Relaxation rate of a facilitated spin chain with additive rates

In equilibrium the sites of an infinite chain independently hold 0 or 1, with probabilities 1/2 and 1/2. Site i is redrawn at a rate equal to the number of the sets {i − 1} and {i + 2} that hold only 1's. Bound the generator's gap Δ.

All bounds are rounded outwards (lower ones down, upper ones up). The percentage width comes from the printed bounds.

Minus the generator is H = Σhᵢ, where hᵢ = g(1 − average over site i), and the rate g depends on the context, which is written with a dot for that site. A site with 11 on its right is always mobile, so that string can spread to free any site, and only constants are invariant.

On 2 free sites (in parentheses) between fixed ones, the nonzero blocks of H are
0(00,01)01 (and 1 more with this spectrum): [[1,−1], [−1,1]]/2, eigenvalues 0, 1
0(00,01,10,11)10 (and 1 more with this spectrum): [[1,0,−1,0], [0,1,0,−1], [−1,0,2,−1], [0,−1,−1,2]]/2, characteristic polynomial x(x − 1)(2x² − 4x + 1), eigenvalues 0, (2 − √2)/2, 1, (2 + √2)/2
0(00,01,10,11)11 (and 1 more with this spectrum): [[2,−1,−1,0], [−1,2,0,−1], [−1,0,3,−2], [0,−1,−2,3]]/2, characteristic polynomial x(x − 1)(2x² − 8x + 7), eigenvalues 0, 1, (4 − √2)/2, (4 + √2)/2
0(10,11)01: [[1,−1], [−1,1]], eigenvalues 0, 2
1(00,01,10,11)10: [[2,0,−2,0], [0,2,0,−2], [−2,0,3,−1], [0,−2,−1,3]]/2, characteristic polynomial x(x − 2)(x² − 3x + 1), eigenvalues 0, (3 − √5)/2, 2, (3 + √5)/2
1(00,01,10,11)11: [[3,−1,−2,0], [−1,3,0,−2], [−2,0,4,−2], [0,−2,−2,4]]/2, characteristic polynomial x(x − 2)(x² − 5x + 5), eigenvalues 0, (5 − √5)/2, 2, (5 + √5)/2

On 3 free sites, the slowest blocks of H are
0(000,001,010,011,100,101,110,111)01 (and 2 more with this spectrum): [[1,−1,0,0,0,0,0,0], [−1,2,0,0,0,−1,0,0], [0,0,2,−2,0,0,0,0], [0,0,−2,3,0,0,0,−1], [0,0,0,0,2,−1,−1,0], [0,−1,0,0,−1,3,0,−1], [0,0,0,0,−1,0,3,−2], [0,0,0,−1,0,−1,−2,4]]/2, characteristic polynomial x(64x⁷ − 640x⁶ + 2528x⁵ − 5040x⁴ + 5352x³ − 2912x² + 703x − 56), eigenvalues 0, 0.153, 0.339, 1.05, 1.24, …
0(001,010,011,100,101,110,111)00: [[1,0,0,0,−1,0,0], [0,1,−1,0,0,0,0], [0,−1,2,0,0,0,−1], [0,0,0,1,0,−1,0], [−1,0,0,0,2,0,−1], [0,0,0,−1,0,2,−1], [0,0,−1,0,−1,−1,3]]/2, characteristic polynomial x(4x² − 6x + 1)²(4x² − 12x + 7), eigenvalues 0, (3 − √5)/4 (×2), (3 − √2)/2, (3 + √5)/4 (×2), (3 + √2)/2

Upper bounds. A test function Σₓe^(ikx)uₓ gives Δ ≤ f/S, its Dirichlet form over its variance, per site. Below, [w] is 1 where the string w occurs and 0 elsewhere. For u = [000000] at k = 0, f sums probability × rate × |change|² over one direction of each move that contributes: 00000(1→0)01 1/256 × 1/2 × 4; 00000(1→0)11 1/256 × 1/2 × 1; 10000(1→0)01 1/256 × 1/2 × 1; 1(1→0)00000 1/128 × 1/2 × 1. S is the Fourier sum of the covariances at all distances. The best few distinct bounds from each length of string, with k the best multiple of π/2 or π/3 for each u:
u | mean | covariance at distance 0, 1, … | k | S | f | Δ ≤
[0] | 1/2 | 1/4 | 0 | 1/4 | 1/4 | 1
[00] | 1/4 | 3/16, 1/16 | 0 | 5/16 | 1/4 | 4/5
[10] | 1/4 | 3/16, −1/16 | π | 5/16 | 1/2 | 8/5
[000] | 1/8 | 7/64, 3/64, 1/64 | 0 | 15/64 | 1/8 | 8/15
[010] | 1/8 | 7/64, −1/64, 1/64 | π | 11/64 | 3/16 | 12/11
[0000] | 1/16 | 15/256, 7/256, 3/256, 1/256 | 0 | 37/256 | 1/16 | 16/37
[00000] | 1/32 | 31/1024, 15/1024, 7/1024, 3/1024, … | 0 | 83/1024 | 1/32 | 32/83
[000000] | 1/64 | 63/4096, 31/4096, 15/4096, 7/4096, … | 0 | 177/4096 | 1/64 | 64/177
Optimizing u on 2, 3, 7, 9 sites (2, 4, 64, 256 parameters, 0.5 s) gives Δ ≤ 0.793, 0.511, 0.247, 0.215 at k = 0.

Lower bounds. Let εₘ be the least nonzero level of m consecutive terms with the worst fixed boundary. Terms more than 2 apart commute, so their products are ≥ 0, and ‖h‖ ≤ 2. Squaring the block and adding its translates, as Knabe did, then gives Δ ≥ (mεₘ − 2² × 2)/(m − 2), which no length below makes positive. More flexibly, a semidefinite program makes Σᵢⱼhᵢhⱼ/(m − |i − j|) − γΣhᵢ/m + Y⊗1 − 1⊗Y ≥ 0 on the block, where Y acts on the excited states of m − 1 terms, within each class of strings that they connect. Over all translates Y cancels and only distant products are missing, so H² ≥ γH and Δ ≥ γ.
m | largest matrix | εₘ ≥ | that boundary | unknowns in Y | γ | seconds
3 | 8 | 0.1529 | 0…01 | 39 | fails (≈ −0.35) | 0.03
4 | 16 | 0.1131 | 0…01 | 217 | fails (≈ −0.059) | 0.06
5 | 32 | 0.0896 | 1…00 | 945 | 0.0334 | 0.5
6 | 64 | 0.0752 | 1…00 | 3937 | 0.0334 | 15
7 | 128 | 0.0658 | 1…00 | – | not run | 0.08
8 | 256 | 0.0594 | 1…00 | – | not run | 0.3

What mattered at m = 5. Each version of that inequality is limited by a worst block state (uncertified), whose products at distance 0, 1, … add up to about the best γ, in units of its energy. With Y = 0 it has 40, 4, 48, 1, 7% of its energy on successive terms, whereas Y forces equal shares.
version | % of its energy in the leading contexts | products by distance | γ
Y = 0 | 0·11: 40, 0·01: 28, 1·11: 11, 1·10: 8, the rest: 13 | 1.179, −0.099, −1.413, 0.015, 0.039 | none
no products beyond distance 2 | 0·01: 62, 0·11: 13, 1·10: 10, 1·11: 8, the rest: 7 | 1.102, −0.209, −1.040 | none
full | 1·00: 88, 1·10: 10, 0·01: 1, 1·01: 1, the rest: <1 | 1.0063, −1.0558, 0.0741, 0.0083, 0.0005 | 0.0334

So 0.0334 ≤ Δ ≤ 0.215, a width of 84% of the upper bound.